Stability against breakup of ⁷Li K⁻ π⁻ π⁻

Four point charges move in continuous three-dimensional space, with H = Σ pᵢ²/2mᵢ + Σᵢ<ⱼ qᵢqⱼ/rᵢⱼ and ħ = 1. Particles 1 to 4 are ⁷Li, K⁻, π⁻, π⁻, with charges +3, −1, −1, −1 and masses 61.84, 4.672, 1.321, 1.321 in muon masses, so that energies are in muonic hartree. Only Coulomb forces act, and nothing decays. E is the bottom of the spectrum, at zero total momentum, with identical particles symmetric in space. Labels such as 12 name groups of particles. Is there a bound state, and by how much?

All bounds are rounded outwards (lower ones down, upper ones up). Percentages come from the printed numbers and, except the first trial function's, are rounded down.

By the HVZ theorem the continuum starts at the lowest breakup into two fragments. A trial energy proves binding only against lower bounds on those. A fragment with no attraction counts as 0, and a pair with attraction −g/r and ν = 1/mᵢ + 1/mⱼ has −g²/(2ν). Triples are bounded below by a verified local energy (Barta) or by their pairs. Upper bounds come from Gaussians or from their own breakups. Rounded outwards:
12 (⁷Li K⁻): g = 3, ν = 1/61.84 + 1/4.672, energy [−19.5473, −19.5472]
13 (⁷Li π⁻), 14: g = 3, ν = 1/61.84 + 1/1.321, energy [−5.8202, −5.8201]
123 (⁷Li K⁻ π⁻), 124: [−22.3375, −22.2994], at least 14% below its pair 12
134 (⁷Li π⁻ π⁻): [−9.4295, −9.4085], at least 61% below its pair 13

The breakups, up to symmetry, are:
fragments | their charges | energy
123 + 4 | +1, −1 | [−22.3375, −22.2994]
12 + 34 | +2, −2 | [−19.5473, −19.5472]
134 + 2 | +1, −1 | [−9.4295, −9.4085]
13 + 24 | +2, −2 | [−5.8202, −5.8201]
234 + 1 | −3, +3 | 0
The lowest is 123 + 4. If the lowest breakup has oppositely charged fragments, their 1/r tail binds them. Here every breakup is of that type. So the system is bound whatever a trial function gives.

A first trial function is exp(−Σ aᵢⱼrᵢⱼ²), with a₁₂ = 48, a₁₃ = a₁₄ = 1.3 and the rest zero. Its kinetic energy is (3/2)Σaν ≈ (3/2)(48 × 0.2302 + 2 × 1.3 × 0.7732) ≈ 19.59. Each ⟨1/r⟩ is √(8/(πΩ)), where Ω is the pair's resistance in a network of conductances aᵢⱼ: Ω₁₂ = 0.02083, Ω₁₃ = Ω₁₄ = 0.7692, Ω₂₃ = Ω₂₄ = 0.7901, Ω₃₄ = 1.538. The potential energy is −3 × 11.06 − 6 × 1.819 + 2 × 1.795 + 1.287 ≈ −39.22. The total, about −19.63, is 12% short of −22.3375.

Sums of such Gaussians, symmetrized and with every aᵢⱼ locally optimized as a random search adds terms, under a growing cap on their widths, give in ball arithmetic the upper bounds U. Margins are relative, and rounded down.
Gaussians | U | margin below −22.3375 | below −22.2994 (no proof) | seconds
1 | −19.99 | −10.6% | −10.4% | 0.03
3 | −22.74 | 1.80% | 1.97% | 0.1
8 | −23.42 | 4.84% | 5.02% | 0.5
20 | −23.5199 | 5.29% | 5.47% | 1.3
60 | −23.5367 | 5.36% | 5.54% | 3.3
200 | −23.5377 | 5.37% | 5.55% | 16

U first passes −22.3375 with three Gaussians. The system is bound, by at least 1.20. A separate splitting of H into triples gives E ≥ −23.651, so the binding energy is at most 1.36.

In the last trial state (⟨1/r⟩ is rounded so as to raise the energy, and ⟨r⟩ is uncertified):
pairs | qᵢqⱼ | ⟨1/r⟩ | ⟨r⟩ | ⟨r⟩ of the pair alone
12 | −3 | 12.886 | 0.117 | 0.115
13, 14 | −3 | 2.3543 | 0.680 | 0.387
23, 24 | +1 | 2.2015 | 0.694 | –
34 | +1 | 1.3066 | 1.04 | –